Weighted clusters for a compass–Γ-type model on a six-coordinated trigonal net, K = (1, 1), Γ = 0.5

Spins 1/2 with Pauli matrices σ = (X, Y, Z) sit on an infinite six-coordinated trigonal net. Its 3D cell has six sites (A1 to A6), and A2(0,−1,0) is A2 shifted by (0,−1,0) cells. Each cell's 18 bonds form two symmetry classes:
class 1, K₁ = 1: x-bonds A1–A2, A1–A2(0,−1,0), A1–A3, A1–A3(1,0,0), A2–A3, A2–A3(1,1,0), A4–A5, A4–A5(−1,0,0), A4–A6, A4–A6(0,1,0), A5–A6, A5–A6(1,1,0) (making sheets)
class 2, K₂ = 1: y-bonds A1–A6(1,1,0), A2–A5(0,1,0), A3–A4; z-bonds A1–A6(0,0,−1), A2–A5(0,0,−1), A3–A4(0,0,−1) (making chains)
H = Σ K σᵞᵢσᵞⱼ + Γ Σ (σᵅᵢσᵝⱼ + σᵝᵢσᵅⱼ) counts each bond once, with Γ = 0.5. Here γ is the bond's own axis, and α and β are the other two. Bound the ground-state energy per site, e.

Bounds are rounded outwards (lower ones down, upper ones up). Unless stated otherwise, gaps and percentages come from the printed numbers.

Let k₁, k₂ be the means of ⟨σᵞσᵞ⟩ over each class and g₁, g₂ those of ⟨σᵅσᵝ + σᵝσᵅ⟩ over each class. Then e = 2k₁ + k₂ + g₁ + 0.5 g₂. A symmetry that permutes the bonds' axes permutes X, Y and Z with them, by a rotation that includes time reversal if the permutation is odd. One bond is diagonal in Bell states, with levels −1, −1, 0, 2. Term by term, e ≥ −3 × 1 = −3.0000.

Any state bounds e from above. These repeat a unit along the given cell vectors, perhaps with commuting or disjoint gates on top, so that interval arithmetic can evaluate them on the infinite lattice.
optimized unit | repeated by | e ≤
six unentangled spins | (1,0,0) (0,1,0) (0,0,1) | −1.5 + 10⁻⁶
six spins with 18 commuting gates exp(−iθSᶻSᶻ), one a bond, in local axes | (1,0,0) (0,1,0) (0,0,1) | −1.5623
one 12-site cluster | (1,2,0) (1,0,0) (0,1,1) | −1.5384
one 12-site cluster joined by one 4-site, two 3-site and one 2-site gate | (1,2,0) (1,0,0) (0,1,1) | −1.5578

For Anderson's cluster bound, spread one cell's total couplings, 12 for k₁, 6 for k₂, 6 for g₁ and 3 for g₂, over the matching terms in a cluster, to make an operator W. Averaged over its symmetry copies, ⟨W⟩ = 6e in the ground state, so e ≥ λ/6 for its lowest eigenvalue λ. The weights can be tuned, and other terms added with weights that cancel over equivalent places, since neither changes that average. These are five of 38 clusters tried with tuned weights, each the best trade-off of bound and simplicity in its size range, except IV, picked as a weaker contrast:
I, a class-1 bond with three of its nine neighbours: A1, A2, A3, A5(0,0,−1), A6(0,0,−1)
II, a class-1 bond with four of its nine neighbours and one further site: A1, A2, A3, A5(0,0,−1), A6(0,0,−1), A6(1,1,0), A4(0,0,−1)
III, a square with four of its 14 neighbours: A1, A2, A5(0,0,−1), A6(0,0,−1), A3, A4(0,0,−1), A2(0,−1,−1), A6(1,1,0)
IV, a class-2 bond with six of its ten neighbours: A1, A6(1,1,0), A5, A3(1,0,0), A2(0,−1,0), A4(1,0,0), A3, A5(1,1,0)
V, a square with six of its 14 neighbours: A1, A2, A5(0,0,−1), A6(0,0,−1), A3, A4(0,0,−1), A3(1,0,0), A4(1,0,−1), A2(0,−1,−1), A6(1,1,0)

The table has certified lower bounds on e, with the number of free weights in brackets. The gap is from a row's best bound to the best trial state's energy, relative to that energy's magnitude, 1.5623.
cluster | sites | bonds by class | equal weights | tuned weights | added pair terms | gap | seconds
I | 5 | 4+2 | −1.8739 | −1.8382 (8) | −1.7618 (67) | 13% | 0.5
II | 7 | 6+4 | −1.7581 | −1.7209 (16) | −1.6429 (128) | 5.2% | 10
III | 8 | 6+5 | −1.7639 | −1.7170 (8) | −1.6375 (61) | 4.8% | 4
IV | 8 | 8+3 | −1.8250 | −1.7511 (8) | −1.6996 (61) | 8.8% | 10
V | 10 | 8+6 | −1.8134 | −1.7122 (12) | not run | 9.6% | 4
On III, tuned weights close 23% of the gap from −1.7639 and added pair terms 39%. The 7 sites of II beat the 8 of IV by 0.0567.

Number the sites of III from 1 to 8. Each row's terms share its weight evenly.
for | terms | equal weight | mean in a ground state of that W | tuned weight
k₁ | 1–2, 3–4 | 4 | −0.108 | 4
k₁ | 1–5, 3–6 | 4 | −0.107 | 3
k₁ | 2–5, 4–6 | 4 | −0.203 | 5
k₂ | 1–4, 2–3 | 2.4 | −0.532 | 3.4
k₂ | 1–8, 3–7 | 2.4 | −0.720 | 1.5
k₂ | 5–6 | 1.2 | −0.750 | 1.1
g₁ | 1–2, 3–4 | 2 | −0.807 | 1.8
g₁ | 1–5, 3–6 | 2 | −0.813 | 0.6
g₁ | 2–5, 4–6 | 2 | −0.680 | 3.6
g₂ | 1–4, 2–3 | 1.2 | −0.114 | 2
g₂ | 1–8, 3–7 | 1.2 | −0.225 | 0.1
g₂ | 5–6 | 0.6 | 0.012 | 0.9
Equal weights let k₂ be −0.750 on 5–6 but −0.532 on the equivalent 1–4. Tuning gives these two terms the weights 1.1 and 1.7, and both means become −0.639 in a mixture of the tuned W's lowest states. With these rounded weights, interval Cholesky factorization proves W ≥ −10.3023, so e ≥ −1.7171. The table's −1.7170 comes from a separate certificate, with the weights tuned to seven decimals.

That optimum still tells apart operators that the lattice makes equivalent. Added terms equalize the sets (a), (b) and (c) in turn, each the best of up to four tried, using ten of the 53 further free weights.
set | added terms | mean just before its turn | weight
(a) | Y₁Z₄, Z₂Y₃ | 0.425 | 0.43
(a) | Y₂Z₃, Z₁Y₄ | 0.299 | −0.19
(a) | Y₁Z₈, Y₃Z₇ | −0.006 | −1.25
(a) | Z₃Y₇, Z₁Y₈ | 0.678 | 0.28
(a) | Y₅Z₆, Z₅Y₆ | 0.386 | 0.73
(b) | X₁Y₄, Y₂X₃ | 0.027 | 0.14
(b) | X₂Y₃, Y₁X₄ | −0.149 | −0.36
(b) | X₁Z₈, X₃Z₇ | 0.134 | 0.38
(b) | Z₃X₇, Z₁X₈ | −0.256 | 0
(b) | X₅Y₆, Y₅X₆ | −0.061 | −0.16
(c) | Z₁Y₂, Z₃Y₄ | −0.316 | 0.75
(c) | Y₁Z₅, Y₃Z₆ | −0.407 | −0.48
(c) | Z₂Y₅, Z₄Y₆ | −0.371 | −0.27
The twelve earlier weights are now 4.38, 3.86, 3.76, 3.03, 2.57, 0.4, 1.83, 2.04, 2.13, 1.84, 0.62, 0.54. With this rounding, W ≥ −9.9343, so e ≥ −1.6558, a gain of 0.0613. With unrounded weights, the three steps bring 77%, 15% and 8% of the gain. The table's −1.6375 comes from a separate certificate, with all 61 free weights tuned to seven decimals.

The best lower bound is the table's entry for III with added pair terms, whose certificate isn't printed. So −1.6375 ≤ e ≤ −1.5623, which is 0.0623 to 0.1375 below the unentangled state's −1.5.
uncertified mean | optimum of cluster III | best trial state | difference × coefficient in e
k₁ | −0.1527 | −0.0715 | 0.1624
k₂ | −0.5665 | −0.5320 | 0.0345
g₁ | −0.7245 | −0.8871 | −0.1626
g₂ | −0.0821 | −0.0001 | 0.0410
The last column adds up to 0.0753, which differs from cluster III's gap of 0.0752 owing to rounding.

Retuning cluster III, without added terms, at other values of Γ gives these bounds, beside its uncertified means:
Γ | e ≥ | k₁ | k₂ | g₁ | g₂
−0.1 | −1.2332 | −0.28 | −0.59 | 0.34 | 0.05
0.1 | −1.2332 | −0.28 | −0.59 | −0.34 | −0.05
0.3 | −1.4304 | −0.22 | −0.63 | −0.58 | −0.06
0.7 | −2.0667 | −0.07 | −0.64 | −0.88 | −0.11
0.9 | −2.4551 | −0.01 | −0.63 | −0.94 | −0.13
1.3 | −3.3163 | 0.10 | −0.54 | −1.03 | −0.23
Used as a trial state at another Γ, the original ground state has energy e + (2g₁ + g₂)(Γ − 0.5), which can't be below that row's bound. Since e ≤ −1.5623, Γ = 1.3 gives 2g₁ + g₂ ≥ (−3.3163 + 1.5623)/0.8 ≥ −2.193 and Γ = 0.1 gives 2g₁ + g₂ ≤ (−1.2332 + 1.5623)/(−0.4) ≤ −0.822.